A lower bound worked in full for H₃SiSiH₂ with Si1–Si2 at 3.4 Å, (3e, 3o)

The model geometry is Cs, with these bond lengths in Å: Si1–Si2 2.33; Si1–H1, Si1–H2 1.49; Si2–H3 1.49; Si2–H4, Si2–H5 1.49. Angles: H3–Si2–Si1 113°, H4–Si2–Si1 109°, H1–Si1–Si2 114°. Dihedrals: H3–Si2–Si1–H1 64°, H4–Si2–Si1–H1 −57°, H5–Si2–Si1–H1 −175°. From there Si1–Si2 is set to 3.4 Å, the pieces moving rigidly. H is the Coulomb Hamiltonian of 3 electrons in the 3 natural orbitals of a ²A′ CASSCF/cc-pVDZ solution, with 15 inner orbitals (11 a′, 4 a″) kept full.

Orbitals (Cs labels; main atomic weights):
1 (a′): σ(Si1–Si2); Si1 3p 38%, Si2 3p 35%
2 (a′): on Si1; Si1 3p 72%, Si1 3s 14%
3 (a′): σ*(Si1–Si2); Si1 3p 45%, Si2 3p 32%

With E_pq = Σ_σ a†_pσ a_qσ, and leaving out the constant energy of the nuclei and inner orbitals, H = Σ h_pq E_pq + ½ Σ (pq|rs)(E_pq E_rs − δ_qr E_ps). The integrals below, rounded to whole millihartrees (mEh), define this finite model, whose lower bounds say nothing about the continuum. Those not related to them by permutation symmetry are zero.
h₁₁ = −933, h₂₂ = −819, h₃₃ = −741, h₁₂ = 42, h₁₃ = 69, h₂₃ = −11
(11|11) = 346, (22|22) = 370, (33|33) = 343, (11|22) = 266, (11|33) = 332, (22|33) = 264
(12|12) = 36, (13|13) = 91, (23|23) = 31
(11|12) = 6, (11|13) = −14, (11|23) = 23, (12|13) = 34, (12|22) = −50, (12|23) = 14, (12|33) = 14, (13|22) = −48, (13|23) = 32, (13|33) = −10, (22|23) = −33, (23|33) = 17

Enclose its lowest doublet energy E by a trial state and a certificate short enough to check.

Energy bounds are rounded outwards (lower ones down, upper ones up), and floors on eigenvalues and the certificate's constant are rounded down. Gaps come from the printed energies.

The determinant Φ with occupations |210⟩ has E₀ = 2h₁₁ + h₂₂ + (11|11) + 2(11|22) − (12|12) = −1843. These orthogonal functions have its spin:
E₃₁²Φ/2, with coupling to Φ (13|13) = 91, lies −2h₁₁ + 2h₃₃ − (11|11) + (33|33) − 2(11|22) + 2(22|33) + (12|12) − (23|23) = 382 above it
E₂₁E₃₁Φ, with coupling to Φ (12|13) = 34, lies −2h₁₁ + h₂₂ + h₃₃ − (11|11) + (22|22) − 2(11|22) + 2(22|33) + (12|12) − (23|23) = 331 above it
E₃₁E₃₂Φ, with coupling to Φ (13|23) = 32
E₂₁E₃₂Φ, with squared norm 2 and coupling to Φ −h₁₃ − (11|13) + 2(12|23) − (13|22) = 21
On Φ and these, H − E₀ has the lower triangle [0; 91, 382; 34, −27, 331; 32, −38, −14, 344; 21, −25, 20, 63, 374]. The coefficients 1, −0.24, −0.11, −0.11, −0.04 give E ≤ −1843 − 32.6313/1.085 ≤ −1873.07. Full CI, which is numerically exact, gives E ≤ −1873.525, so the correlation energy E₀ − E is 30.525 mEh.

On 3 electrons, H is a sum over pairs of K = (h + h′)/2 + v, where h and h′ act on the pair's two electrons and v is their repulsion. A doublet has on average 1.5 singlet and 1.5 triplet pairs. Each costs at least K's lowest eigenvalue for its spin (the D condition). The normalized pair 11 has 2×(−933)/2 + 346 = −587.0, and 12 has (−933 − 819)/2 + 266 ± 36. Here are K's blocks, as rounded lower triangles, each with a floor on its eigenvalues that was proved by exact elimination.
Singlet 11, 12, 13, 22, 23, 33: [−587.0; 38.2, −574.0; 29.0, 51.5, −414.0; 36.0, −41.0, 19.8, −449.0; 48.1, 0.5, 67.0, −54.4, −485.0; 91.0, 45.3, 34.6, 31.0, 16.3, −398.0] ≥ −660.1
Triplet 12, 13, 23: [−646.0; −16.5, −596.0; 27.5, 3.0, −547.0] ≥ −657.7
So E ≥ −1.5×660.1 − 1.5×657.7 = −1976.7, a gap of 338% of the correlation energy.

Holes give the Q condition. The full shell has the Fock elements F₁₁ = −933 + 346 + 2×266 − 36 + 2×332 − 91 = 482, F₂₂ = −819 + 370 + 2×266 − 36 + 2×264 − 31 = 544, F₃₃ = −741 + 343 + 2×332 − 91 + 2×264 − 31 = 672, F₁₂ = −6, F₁₃ = −65 and F₂₃ = −15, and the energy tr(h + F) = −795. Its 3 holes have −F for h and the same repulsion, and form 1.5 singlet and 1.5 triplet pairs.
Singlet 11, 12, 13, 22, 23, 33: [−136.0; 12.7, −211.0; 26.2, 64.5, −154.0; 36.0, −66.5, 19.8, −174.0; 48.1, −1.5, 49.0, −36.1, −313.0; 91.0, 45.3, 31.8, 31.0, 34.6, −329.0] ≥ −392.0
Triplet 12, 13, 23: [−283.0; −3.5, −336.0; 29.5, −15.0, −375.0] ≥ −387.2
So E ≥ −795 − 1.5×392.0 − 1.5×387.2 = −1963.8, a gap of 296%.

Subtracting squares first does better. Let γ_pq = ⟨E_pq⟩ and Γ_pq,rs = Σ_στ ⟨a†_pσ a†_qτ a_sτ a_rσ⟩ = Γ_qp,sr = Γ_rs,pq in a real state, so that ⟨H⟩ = Σ h_pq γ_pq + ½ Σ (pr|qs) Γ_pq,rs. ‖B‖² is ⟨B†B⟩ summed over any spin components, P†_pq = a†_p↑a†_q↓ + a†_q↑a†_p↓ (one term if p = q), and σ_pq = a†_p σ a_q with Pauli's matrices.
s₁ = ‖P†₂₂ + 0.88P†₁₁ + 0.76P†₁₃ + 0.23P†₃₃‖² = 2.9825 − 1.352γ₁₁ − γ₂₂ − 0.6305γ₃₃ − 1.6872γ₁₃ + 0.3872Γ₁₁,₁₁ + 0.5776Γ₁₃,₁₃ + 0.5776Γ₁₃,₃₁ + 0.5Γ₂₂,₂₂ + 0.02645Γ₃₃,₃₃ + 1.3376Γ₁₁,₁₃ + 0.88Γ₁₁,₂₂ + 0.2024Γ₁₁,₃₃ + 1.52Γ₁₃,₂₂ + 0.3496Γ₁₃,₃₃ + 0.23Γ₂₂,₃₃
s₂ = ‖P†₁₃ + 0.58P†₁₂ + 0.1P†₃₃ + 0.08P†₂₃‖² = 2.6956 − 1.3364γ₁₁ − 0.3428γ₂₂ − 1.0164γ₃₃ − 0.16γ₁₂ − 0.2928γ₁₃ − 1.176γ₂₃ + 0.3364Γ₁₂,₁₂ + 0.3364Γ₁₂,₂₁ + Γ₁₃,₁₃ + Γ₁₃,₃₁ + 0.0064Γ₂₃,₂₃ + 0.0064Γ₂₃,₃₂ + 0.005Γ₃₃,₃₃ + 1.16Γ₁₂,₁₃ + 0.0928Γ₁₂,₂₃ + 1.16Γ₁₂,₃₁ + 0.0928Γ₁₂,₃₂ + 0.116Γ₁₂,₃₃ + 0.16Γ₁₃,₂₃ + 0.16Γ₁₃,₃₂ + 0.2Γ₁₃,₃₃ + 0.016Γ₂₃,₃₃
s₃ = ‖P†₁₁ + 0.28P†₃₃ + 0.26P†₁₂ + 0.13P†₂₃‖² = 1.2474 − 1.0676γ₁₁ − 0.0845γ₂₂ − 0.0953γ₃₃ − 0.52γ₁₂ − 0.0676γ₁₃ − 0.0728γ₂₃ + 0.5Γ₁₁,₁₁ + 0.0676Γ₁₂,₁₂ + 0.0676Γ₁₂,₂₁ + 0.0169Γ₂₃,₂₃ + 0.0169Γ₂₃,₃₂ + 0.0392Γ₃₃,₃₃ + 0.52Γ₁₁,₁₂ + 0.26Γ₁₁,₂₃ + 0.28Γ₁₁,₃₃ + 0.0676Γ₁₂,₂₃ + 0.0676Γ₁₂,₃₂ + 0.1456Γ₁₂,₃₃ + 0.0728Γ₂₃,₃₃
s₄ = ‖P†₂₂ − 0.41P†₁₂‖² = 1.3362 − 0.1681γ₁₁ − 1.1681γ₂₂ + 0.82γ₁₂ + 0.1681Γ₁₂,₁₂ + 0.1681Γ₁₂,₂₁ + 0.5Γ₂₂,₂₂ − 0.82Γ₁₂,₂₂
s₅ = ‖σ₁₁ + 0.34σ₁₂ − 0.16σ₁₃ + 0.07σ₂₁‖² = 3.0147γ₁₁ + 0.3468γ₂₂ + 0.0768γ₃₃ + 2.04γ₁₂ − 0.96γ₁₃ − 0.3264γ₂₃ − 3Γ₁₁,₁₁ − 0.241Γ₁₂,₁₂ − 0.1205Γ₁₂,₂₁ − 0.0512Γ₁₃,₁₃ − 0.0256Γ₁₃,₃₁ − 2.46Γ₁₁,₁₂ + 0.96Γ₁₁,₁₃ − 0.1428Γ₁₁,₂₂ + 0.0672Γ₁₁,₂₃ + 0.2176Γ₁₂,₁₃ + 0.1088Γ₁₂,₃₁

In ⟨H⟩ − 39.6s₁ − 44s₂ − 184.3s₃ − 56.9s₄ − 15.8s₅, these coefficients change:
constant: −2.9825×39.6 − 2.6956×44 − 1.2474×184.3 − 1.3362×56.9 ≥ −542.64
γ₁₁: −933 + 1.352×39.6 + 1.3364×44 + 1.0676×184.3 + 0.1681×56.9 − 3.0147×15.8 ≈ −661.97
γ₂₂: −819 + 39.6 + 0.3428×44 + 0.0845×184.3 + 1.1681×56.9 − 0.3468×15.8 ≈ −687.76
γ₃₃: −741 + 0.6305×39.6 + 1.0164×44 + 0.0953×184.3 − 0.0768×15.8 ≈ −654.96
γ₁₂: 84 + 0.16×44 + 0.52×184.3 − 0.82×56.9 − 2.04×15.8 ≈ 107.99
γ₁₃: 138 + 1.6872×39.6 + 0.2928×44 + 0.0676×184.3 + 0.96×15.8 ≈ 245.32
γ₂₃: −22 + 1.176×44 + 0.0728×184.3 + 0.3264×15.8 ≈ 48.32
Γ₁₁,₁₁: 173 − 0.3872×39.6 − 0.5×184.3 + 3×15.8 ≈ 112.92
Γ₁₂,₁₂: 266 − 0.3364×44 − 0.0676×184.3 − 0.1681×56.9 + 0.241×15.8 ≈ 232.98
Γ₁₂,₂₁: 36 − 0.3364×44 − 0.0676×184.3 − 0.1681×56.9 + 0.1205×15.8 ≈ 1.08
Γ₁₃,₁₃: 332 − 0.5776×39.6 − 44 + 0.0512×15.8 ≈ 265.94
Γ₁₃,₃₁: 91 − 0.5776×39.6 − 44 + 0.0256×15.8 ≈ 24.53
Γ₂₂,₂₂: 185 − 0.5×39.6 − 0.5×56.9 = 136.75
Γ₂₃,₂₃: 264 − 0.0064×44 − 0.0169×184.3 ≈ 260.6
Γ₂₃,₃₂: 31 − 0.0064×44 − 0.0169×184.3 ≈ 27.6
Γ₃₃,₃₃: 171.5 − 0.02645×39.6 − 0.005×44 − 0.0392×184.3 ≈ 163.01
Γ₁₁,₁₂: 12 − 0.52×184.3 + 2.46×15.8 ≈ −44.97
Γ₁₁,₁₃: −28 − 1.3376×39.6 − 0.96×15.8 ≈ −96.14
Γ₁₁,₂₂: 36 − 0.88×39.6 + 0.1428×15.8 ≈ 3.41
Γ₁₁,₂₃: 68 − 0.26×184.3 − 0.0672×15.8 ≈ 19.02
Γ₁₁,₃₃: 91 − 0.2024×39.6 − 0.28×184.3 ≈ 31.38
Γ₁₂,₁₃: 46 − 1.16×44 − 0.2176×15.8 ≈ −8.48
Γ₁₂,₂₂: −100 + 0.82×56.9 ≈ −53.34
Γ₁₂,₂₃: 28 − 0.0928×44 − 0.0676×184.3 ≈ 11.46
Γ₁₂,₃₁: 68 − 1.16×44 − 0.1088×15.8 ≈ 15.24
Γ₁₂,₃₂: −96 − 0.0928×44 − 0.0676×184.3 ≈ −112.54
Γ₁₂,₃₃: 64 − 0.116×44 − 0.1456×184.3 ≈ 32.06
Γ₁₃,₂₂: 28 − 1.52×39.6 ≈ −32.19
Γ₁₃,₂₃: 28 − 0.16×44 = 20.96
Γ₁₃,₃₂: 64 − 0.16×44 = 56.96
Γ₁₃,₃₃: −20 − 0.3496×39.6 − 0.2×44 ≈ −42.64
Γ₂₂,₃₃: 31 − 0.23×39.6 ≈ 21.89
Γ₂₃,₃₃: 34 − 0.016×44 − 0.0728×184.3 ≈ 19.88
Sharing each, unrounded, among its equal moments gives new integrals, and a new K.
Singlet 11, 12, 13, 22, 23, 33: [−436.13; 6.38, −440.80; 18.76, 15.46, −368.00; 3.41, 0.46, −22.76, −414.26; 13.45, 10.79, 65.96, −29.59, −383.15; 31.38, 22.67, 56.58, 21.89, 31.14, −328.94] ≥ −445.75
Triplet 12, 13, 23: [−442.96; 0.22, −417.06; 0.67, 9.00, −438.36] ≥ −443.17
So E ≥ −542.64 − 1.5×445.75 − 1.5×443.17 = −1876.02, a gap of 8.2%, and with the short trial state −1876.02 ≤ E ≤ −1873.07.

What each square buys, with the weights optimized afresh each time:
square | E ≥ with those up to it | E ≥ with all but it
s₁ | −1951.5 | −1906.8
s₂ | −1923.8 | −1904.5
s₃ | −1893.8 | −1899.9
s₄ | −1888.5 | −1892.8
s₅ | −1876.0 | −1888.5

A semidefinite program over all squares of aa, a†a† and a†a (DQG) certifies −1873.535 (a gap of 0.033%, in 0.02 s). Adding T1 and T2′, the sums of two squares of cubic operators whose three-electron terms cancel, gives −1873.526 (exact but for rounding).